TM gap above band 6 of a centred rectangular photonic crystal of round rods, with plane group c2mm

Light in the plane of an infinite crystal obeys −∇²E = (2πν)² εE, for the field perpendicular to the plane, where ν is 1 over the vacuum wavelength. The cell is spanned by perpendicular vectors of lengths 1 and 1.5, with the extra translation (1/2, 1/2). With centres in fractional coordinates, ε = 16 in discs of radius 0.18 centred at (0, 0.3) and (0, 0.7); and ε = 1 elsewhere. Bound max ν₆(k) and min ν₇(k) over the Brillouin zone.

Bounds, including that on |k|, are rounded outwards (lower ones down, upper ones up). So are the percentages that bound gap/midgap, which come from the printed bounds on ν.

Wave vectors are listed in the reciprocal basis, so exp(2πi G·r) is periodic for integers G = (h, j) with h + j even, and |G|² = h² + (4/9)j². The discs fill f = 4×π×0.18²/1.5 ≈ 0.271434 of the cell. So ε has mean 5.072 and Fourier coefficients 15 × f F S, where F = 2J₁(x)/x at x = 2π|G| × radius, and S is the mean of exp(−2πi G·r) over the centres. These are the first few, with each entry calculated from unrounded values:

G | G² | x | F | S | coefficient
(1, 1) | 13/9 | 1.36 | 0.786 | −0.309 | −0.989
(0, 2) | 16/9 | 1.51 | 0.741 | −0.809 | −2.442
(2, 0) | 4 | 2.26 | 0.483 | 1 | 1.967
(1, 3) | 5 | 2.53 | 0.387 | 0.809 | 1.276
(2, 2) | 52/9 | 2.72 | 0.321 | −0.809 | −1.056
(0, 4) | 64/9 | 3.02 | 0.221 | 0.309 | 0.278
(3, 1) | 85/9 | 3.48 | 0.085 | −0.309 | −0.107

Write [g] for a function's matrix in the kept plane waves. Ritz's method, with [ε], gives upper bounds. By Cauchy–Schwarz, multiplication by a positive g is at least the operator that is [1/g]⁻¹ on those waves and 0 on the rest. Apply that to g = c − ε, with a constant c > 16. The omitted waves then decouple and see ε = c. So replacing [ε] by c − [1/g]⁻¹ gives lower bounds, so long as each omitted wave has |k + G|² ≥ cν².

Symmetry and time reversal leave 1/4 of the zone, a quadrilateral with corners Γ = (0, 0), (0, 1), (13/18, 0) and (5/18, 1). There |k| ≤ 0.7223, so c = (least omitted |G| − 0.7223)²/0.87², rounded down, serves up to ν = 0.87. Where a coarse search puts the edges:

waves | next G² | c | ν₆ at (0, 1) | ν₇ at Γ | time
17 | 64/9 | 4.99 | ≤ 0.659, no lower bound | ≤ 0.806, no lower bound | 2 ms
43 | 20 | 18.5 | [0.560, 0.614] | [0.686, 0.756] | 7 ms
133 | 541/9 | 65.3 | [0.6054, 0.6095] | [0.7392, 0.7434] | 26 ms
347 | 149 | 174 | [0.60822, 0.60904] | [0.74182, 0.74267] | 0.2 s

With 347 waves, the symmetry points and corners have:

k | vacuum ν² | ν₆ | ν₇
Γ | 0, 13/9 (×4), 16/9 (×2) | [0.595, 0.597] | [0.741, 0.743]
(1/2, 1/2) | 13/36 (×2), 5/4 (×2), 85/36 (×2), 109/36 (×2) | [0.577, 0.579] | [0.779, 0.782]
(0, 1) | 4/9 (×2), 1 (×2), 25/9 (×4) | [0.608, 0.610] | [0.807, 0.809]
(13/18, 0) | 0.52 (×3), 1.63, 2.30 (×2), 3.41 (×4) | [0.599, 0.601] | [0.785, 0.787]

The quadratic form is convex in k. So on a triangle, the top Ritz value in the centre's six lowest states is greatest at a corner, and bounds ν₆ from above. Five triangles give ν₆ ≤ 0.6223:

corners | its ν there
Γ, (0, 1), (5/18, 1) | 0.6165, 0.6186, 0.6189
Γ, (13/36, 0), (1/2, 1/2) | 0.6223, 0.5779, 0.5957
Γ, (1/2, 1/2), (5/36, 1/2) | 0.6152, 0.6001, 0.6049
(5/36, 1/2), (1/2, 1/2), (5/18, 1) | 0.6110, 0.5919, 0.6074
(13/36, 0), (13/18, 0), (1/2, 1/2) | 0.5828, 0.6109, 0.5881

For ν₇, take the lower-bound form, replace it by its tangent in k at the centre, and add a large penalty, of rank six, on its own six lowest states there. The least eigenvalue is then at most ν₇², and concave in k, so it's least at a corner. Five triangles give ν₇ ≥ 0.6783, as the worst cell keeps the better bound that the same test gave on a larger cell, from which it was cut:

corners | its ν there | bound kept from a larger cell
Γ, (0, 1), (5/36, 1/2) | 0.6888, 0.7789, 0.7931 | –
Γ, (1/2, 1/2), (5/36, 1/2) | 0.7002, 0.7529, 0.7891 | –
Γ, (13/18, 0), (1/2, 1/2) | 0.6754, 0.7503, 0.7622 | 0.6783 on Γ, (13/18, 0), (5/18, 1)
(5/36, 1/2), (0, 1), (5/18, 1) | 0.7831, 0.8004, 0.7774 | –
(5/36, 1/2), (1/2, 1/2), (5/18, 1) | 0.7866, 0.7646, 0.7687 | –

Now bisect the worst cell repeatedly, each half keeping its parent's bound if that is better.

triangles | max ν₆ ≤ | min ν₇ ≥ | gap/midgap ≥ | time
2 + 2 | 0.6412 | 0.6533 | 1.8% | 0.1 s
5 + 5 | 0.6223 | 0.6783 | 8.6% | 0.5 s
20 + 20 | 0.6103 | 0.7390 | 19.0% | 2.2 s
80 + 80 | 0.6091 | 0.7418 | 19.6% | 9.3 s

So 0.6091 < ν < 0.7418 has no TM mode. Conversely ν₆ ≥ 0.60822 at (0, 1) and ν₇ ≤ 0.74267 at Γ, which encloses both edges and limits the ratio to 20.0%. Before rounding, the cutoff's uncertainty in those two levels makes up nearly all of the enclosures' combined width. Those two Ritz states hold 98% and 66% of their electric energy where ε = 16.

With 149 waves and other sizes:

radius | max ν₆ | min ν₇
0.15 | [0.683, 0.694] | [0.784, 0.789]
0.17 | [0.626, 0.634] | [0.757, 0.763]
0.19 | [0.583, 0.590] | [0.714, 0.721]
0.21 | [0.552, 0.557] | [0.645, 0.658]

Raising ε anywhere lowers every frequency, so 0.634 < ν < 0.714 stays free of TM modes even if each radius errs independently by up to 0.01.